A quantum Hall bilayer at total filling 1 of a Landau level that is 75% n = 1 and 25% n = 0, with bare Coulomb repulsion

Spin-polarized electrons, half in each of two infinite planes, are confined to a Landau level that is 75% n = 1 and 25% n = 0, at total filling ν = 1, with no tunnelling. Lengths are in magnetic lengths ℓ, and energies in e²/ℓ. The pair potential is v(r) = 1/r, with transform v̂(k) = 2π/k. The level's form factor is F = 1 − (3/8)x, with x = k². Between the layers it is v_o = v(√(r² + d²)), for separations d = 0.5, 1 and 4. We bound ε, the least interaction energy per particle less the uniform mean field, in this projected model.

Bounds are rounded outwards: lower ones and their terms down, and upper ones (the trial states' energies) up. Gaps and percentages come from the printed numbers.

A particle has on average aₘ ≥ 0 partners of relative angular momentum m in its own layer, and bₘ ≥ 0 in the other. The guiding centres Rⱼ have three nonnegative structure factors s = ⟨|Σⱼσⱼ exp(ik·Rⱼ)|²⟩/N, averaged over angles. In s₊, σ = 1 and the mean density's peak is removed; in s₋, σ = ±1 by layer; and in sₓ, σ flips the layer. With [f] = ∫s f exp(−x/2) dx, x = k² and Laguerre's Lₘ(x),

aₘ = 1 − 2(−1)ᵐ + ([Lₘ]₊ + [Lₘ]₋)/2, bₘ = 1 + ([Lₘ]₊ − [Lₘ]₋)/2, [Lₘ]ₓ = (−1)ᵐ(2 − bₘ).

The last relation holds because swapping a pair's labels is, by the statistics, swapping its positions. Likewise aₘ = 0 for even m. With U_± = F²(v̂ ± v̂_o)/(8π), ε = ε₀ + ([U₊]₊ + [U₋]₋)/2, where ε₀ = −½∫(U₊ + U₋) exp(−x/2) dx = −0.42104, rounded down. Since s ≥ 0, any W ≤ U has [W] ≤ [U], and any Y ≥ 0 has [Y] ≥ 0. A certificate is a W whose moment the constraints bound from below. Interval arithmetic proves each inequality for all x > 0.

d = 0.5.
W₊ = 0.011L₀ − 0.0022L₁ + 0.0234L₂ + 0.00055L₃ − 0.00175L₄ + 0.00005L₅ = 0.03105 − 0.0395x + 0.01505x²/2 + 0.00595x³/6 − 0.0015x⁴/24 − 0.00005x⁵/120 ≤ U₊
W₋ = 0.0138L₀ + 0.0022L₁ + 0.0148L₂ − 0.00055L₃ − 0.00105L₄ + 0.00005L₅ = 0.02925 − 0.0262x + 0.00735x²/2 + 0.00425x³/6 − 0.0008x⁴/24 − 0.00005x⁵/120 ≤ U₋
Y = 0.0028L₀ − 0.0044L₁ + 0.0002L₂ + 0.0011L₃ + 0.0007L₄ = 0.0004 − 0.0021x + 0.0077x²/2 − 0.0039x³/6 + 0.0007x⁴/24 ≥ 0

x | 0.3 | 0.5 | 1 | 2 | 3.4 | 3.8 | 8.4 | 9.1
U₊ | 0.6329 | 0.3973 | 0.1569 | 0.0165 | 0.0143 | 0.0319 | 0.4923 | 0.5891
W₊ | 0.0199 | 0.0133 | 4×10⁻⁶ | −0.0109 | 0.0142 | 0.0307 | 0.4894 | 0.5874
U₋ | 0.0861 | 0.0695 | 0.0384 | 0.0056 | 0.0062 | 0.0144 | 0.3051 | 0.3756
W₋ | 0.0217 | 0.0172 | 0.0074 | −0.0033 | 0.0058 | 0.0143 | 0.3049 | 0.3744
Y | 0.0001 | 0.0002 | 0.0015 | 0.0069 | 0.0161 | 0.0184 | 0.0144 | 0.0103

So [W₊]₊ + [W₋]₋ − [Y]ₓ = 0.1062 − 0.0621ν + 0.0088b₂ + 0.0001a₅, and ε ≥ −0.42104 + 0.02205 = −0.39899.

d = 1.
W₊ = 0.0121L₀ − 0.0009L₁ + 0.0199L₂ + 0.0002L₃ − 0.00175L₄ + 0.00005L₅ = 0.0296 − 0.03275x + 0.0105x²/2 + 0.0063x³/6 − 0.0015x⁴/24 − 0.00005x⁵/120 ≤ U₊
W₋ = 0.0132L₀ + 0.0009L₁ + 0.0181L₂ − 0.0002L₃ − 0.00145L₄ + 0.00005L₅ = 0.0306 − 0.03095x + 0.0093x²/2 + 0.0055x³/6 − 0.0012x⁴/24 − 0.00005x⁵/120 ≤ U₋
Y = 0.0011L₀ − 0.0018L₁ + 0.0002L₂ + 0.0004L₃ + 0.0003L₄ − 0.0001L₅ = 0.0001 − 0.0005x + 0.0022x²/2 − 0.0006x³/6 − 0.0002x⁴/24 + 0.0001x⁵/120 ≥ 0

x | 0.3 | 0.5 | 1 | 2 | 3.3 | 3.7 | 8.4 | 8.7
U₊ | 0.5674 | 0.3485 | 0.1336 | 0.0137 | 0.0090 | 0.0224 | 0.4207 | 0.4566
W₊ | 0.0203 | 0.0147 | 0.0031 | −0.0075 | 0.0089 | 0.0215 | 0.4187 | 0.4546
U₋ | 0.1516 | 0.1183 | 0.0617 | 0.0084 | 0.0065 | 0.0167 | 0.3768 | 0.4111
W₋ | 0.0218 | 0.0164 | 0.0052 | −0.0062 | 0.0060 | 0.0165 | 0.3757 | 0.4097
Y | 0.00005 | 0.0001 | 0.0006 | 0.0026 | 0.0062 | 0.0073 | 0.0076 | 0.0070

So [W₊]₊ + [W₋]₋ − [Y]ₓ = 0.1138 − 0.0592ν + 0.002b₂ + 0.0001a₅ + 0.0001b₅, and ε ≥ −0.4211 + 0.0273 = −0.3938.

d = 4.
W₊ = 0.01285L₀ + 0.0191L₂ − 0.00155L₄ = 0.0304 − 0.032x + 0.0098x²/2 + 0.0062x³/6 − 0.00155x⁴/24 ≤ U₊
W₋ = W₊ ≤ U₋

x | 0.3 | 0.5 | 1 | 2 | 3.5 | 8.5 | 11.5 | 15
U₊ | 0.3997 | 0.2472 | 0.0994 | 0.0111 | 0.0131 | 0.4103 | 0.8089 | 1.381
W₊ | 0.0213 | 0.0158 | 0.0043 | −0.0068 | 0.0130 | 0.4099 | 0.7524 | 0.8709
U₋ | 0.3193 | 0.2196 | 0.0959 | 0.0110 | 0.0130 | 0.4103 | 0.8089 | 1.381

So [W₊]₊ + [W₋]₋ = 0.1216 − 0.0608ν, and ε ≥ −0.4211 + 0.0304 = −0.3907.

Upper bounds come from Hartree–Fock states. In a coherent one every electron is in the layers' even superposition, and in a staggered one each layer has its own shifted copy of the pattern.

State | d = 0.5 | d = 1 | d = 4
coherent uniform occupation | −0.3662 | −0.335 | −0.265
staggered stripes | −0.3405 (period 5.3) | −0.338 (period 4.6) | −0.337 (period 4.4)
staggered triangular Wigner crystal | −0.3453 | −0.345 | −0.344
staggered square Wigner crystal | −0.3456 | −0.345 | −0.345
staggered square crystal of 2-particle bubbles | −0.3441 | −0.341 | −0.338

Optimized lower bounds follow, first from the pair constraints up to a given m, and last with one group of them left out.

Constraints | d = 0.5 | d = 1 | d = 4 | Time
s ≥ 0 alone | −0.4211 | −0.422 | −0.422 | –
m ≤ 1 | −0.4211 | −0.422 | −0.422 | 0.09 s
m ≤ 3 | −0.4030 | −0.398 | −0.396 | 0.2 s
m ≤ 5 | −0.3986 | −0.394 | −0.391 | 0.2 s
m ≤ 7 | −0.3980 | −0.393 | −0.391 | 0.3 s
m ≤ 11 | −0.3979 | −0.393 | −0.391 | 0.4 s
m ≤ 15 | −0.3978 | −0.393 | −0.391 | 0.6 s
m ≤ 19 | −0.3977 | −0.393 | −0.391 | 0.6 s
m ≤ 19 without the statistics' zeros | −0.3995 | −0.395 | −0.394 | –
m ≤ 18 without aₘ ≥ 0 | −0.3978 | −0.393 | −0.391 | –
m ≤ 19 without bₘ ≥ 0 | −0.3990 | −0.393 | −0.391 | –
m ≤ 19 without sₓ ≥ 0 | −0.3995 | −0.394 | −0.391 | –

With gaps relative to the best trial energy:
At d = 0.5, −0.3977 ≤ ε ≤ −0.3662 (8.6%).
At d = 1, −0.393 ≤ ε ≤ −0.345 (14%), so the coherent uniform state (Halperin's 111) isn't the ground state.
At d = 4, −0.3907 ≤ ε ≤ −0.345 (13%), so the coherent uniform state (Halperin's 111) isn't the ground state.

The first amplitudes at the relaxations' optima are uncertified, and 0 means under 0.0005.

m | 0 | 1 | 2 | 3 | 4 | 5 | 6 | 7
pseudopotential Vₘ in a layer | 0.647 | 0.469 | 0.409 | 0.304 | 0.258 | 0.228 | 0.207 | 0.191
d = 0.5, Vₘ across | 0.534 | 0.419 | 0.355 | 0.293 | 0.253 | 0.226 | 0.206 | 0.190
d = 0.5, aₘ | 0 | 0.21 | 0 | 4.39 | 0 | 2.09 | 0 | 0
d = 0.5, bₘ | 0.56 | 2.48 | 0 | 0.29 | 0.94 | 1.73 | 1.11 | 0.83
d = 1, Vₘ across | 0.449 | 0.371 | 0.318 | 0.275 | 0.243 | 0.219 | 0.201 | 0.187
d = 1, aₘ | 0 | 0.27 | 0 | 4.03 | 0 | 2.69 | 0 | 0
d = 1, bₘ | 0.52 | 2.55 | 0 | 0.47 | 0.80 | 1.36 | 0.96 | 1.20
d = 4, Vₘ across | 0.213 | 0.200 | 0.188 | 0.177 | 0.168 | 0.160 | 0.153 | 0.147
d = 4, aₘ | 0 | 0.30 | 0 | 3.86 | 0 | 2.96 | 0 | 0
d = 4, bₘ | 0.29 | 2.76 | 0.75 | 0.19 | 0.05 | 0.29 | 2.07 | 1.35